Exactly solvable pieces for the spin-2 Heisenberg model on the pendant-spin NiAs net, J = (1, 1, 1)

Spins 2 sit on the infinite NiAs net with one extra site hanging from every site. Its 3D cell has eight sites (A1, A2, B1, B2, C1, C2, D1, D2), and B1(−1,0,0) is B1 shifted by (−1,0,0) cells. Each cell's 16 bonds form three symmetry classes:
class 1, J₁ = 1: A1–B1, A1–B1(−1,0,0), A1–B1(0,1,0), A1–B2, A1–B2(1,0,0), A1–B2(0,−1,0), A2–B1, A2–B1(−1,0,0), A2–B1(0,1,0), A2–B2(0,0,1), A2–B2(1,0,1), A2–B2(0,−1,1) (making a connected net)
class 2, J₂ = 1: A1–C2, A2–C1 (to the pendant sites, making dimers)
class 3, J₃ = 1: B1–D2, B2–D1 (to the pendant sites, making dimers)
H = Σ J Sᵢ·Sⱼ counts each bond once, with ħ = 1. Bound the ground-state energy per site, e.

Decimal bounds are rounded outwards (lower ones down, upper ones up). Gaps and percentages come from the printed numbers.

Let cₖ be the mean of ⟨S·S⟩ over class k. The classes have 3/2, 1/4 and 1/4 bonds per site, so e = (3/2)c₁ + (1/4)c₂ + (1/4)c₃. An operator inequality on a small piece, averaged over its symmetry copies, constrains c₁, c₂ and c₃ in any state. Minimizing e under such constraints gives a lower bound. A piece's sites are numbered as listed, and a sum of spins shares its letter with its quantum number.

Single bonds allow −6 ≤ c₁, c₂, c₃ ≤ 4, so e ≥ −12, with the optimum c = (−6, −6, −6).

Stars.
(a) On the four-arm star {A1, B1, B2, C2, B1(−1,0,0)}, K = S₂+S₃+S₄+S₅ and T = S₁+K give S₁·K = (1/2)T(T+1) − (1/2)K(K+1) − 3, with minimum −18 at (K, T) = (8, 6) (next −16 at (7, 5), then −14 at (6, 4)). Its bonds 1–2, 1–3, 1–5 (class 1) and 1–4 (class 2) give 3c₁ + c₂ ≥ −18, which the last optimum's −24 violates.
(b) The four-arm star {B1, A1, A2, D2, A1(1,0,0)} has the levels of (a). Its bonds 1–2, 1–3, 1–5 (class 1) and 1–4 (class 3) give 3c₁ + c₃ ≥ −18, which the last optimum's −24 violates.
By (a) and (b), e = (1/4)(3c₁ + c₂) + (1/4)(3c₁ + c₃) ≥ −9/2 − 9/2 = −9, now at c = (−4, −6, −6).

Complete multipartite pieces.
(c) On the complete bipartite graph of 2 + 3 sites {A1, A2, B1, B1(−1,0,0), B1(0,1,0)}, K = S₁+S₂, L = S₃+S₄+S₅ and T = K+L give K·L = (1/2)T(T+1) − (1/2)L(L+1) − (1/2)K(K+1), with minimum −28 at (K, L, T) = (4, 6, 2) (next −25 at (4, 6, 3)). Its six bonds of class 1 give 6c₁ ≥ −28, which the last optimum's −24 satisfies.
They gain nothing, as c = (−4, −6, −6) still satisfies the one inequality kept for these pieces.

Trial states give upper bounds.
Put B1, B2, C1 and C2 down and A1, A2, D1 and D2 up in every cell. Then 12 of 12, 2 of 2 and 2 of 2 bonds are antiparallel, so c = (−4, −4, −4) and e ≤ −8.
On each antiparallel bond, with i up and j down, now apply exp(−2iθ SˣᵢSʸⱼ), and write s = sin θ, u = cos θ. These gates commute, and a partner of spin S shortens a site's mean spin by u^(2S). Summing 2S over a site's partners gives m = 28 (A1, A2, B1, B2) and 4 (C1, C2, D1, D2). With g = uᵐ⁻¹, a gated bond's ⟨S·S⟩ is multiplied by gᵢgⱼ + s(gᵢ + gⱼ):
  c₁ = −4u⁵⁴ − 8su²⁷
  c₂ = −4u³⁰ − 4su³ − 4su²⁷
  c₃ = −4u³⁰ − 4su³ − 4su²⁷
At s = 0.04, c ≈ (−4.14390, −4.22126, −4.22126) and e ≤ −8.3264.

Each row keeps the pieces above it, except in the last column. Gaps run from the exact fractions above to the −8.3264 of the gated state, relative to its magnitude.
pieces added | inequalities kept for these pieces (the strongest for each left side) | e ≥ | gap | e ≥ from these and single bonds
single bonds | 6 | −12.0000 | 44% | −12.0000
stars | 9 | −9.0000 | 8.1% | −9.0000
complete multipartite pieces | 1 | −9.0000 | 8.1% | −10.0000
The last column also rests on:
  for complete multipartite pieces, e = (1/4)c₂ + (1/4)c₃ + (1/4)(6c₁) ≥ −3/2 − 3/2 − 7 = −10
Of the inequalities kept in all rows together, seven aren't printed above, as no bound in the table needs them.

So −9.0000 ≤ e ≤ −8.3264. The gated state leaves slack 1.3470 in (a) and 1.3470 in (b). Multiplied by 1/4 and 1/4, that is 50% and 50% of the gap of 0.6736. With e ≤ −8.3264, the inequalities above force −4.667 ≤ c₁ ≤ −3.550; c₂ ≤ −1.305; c₃ ≤ −1.305.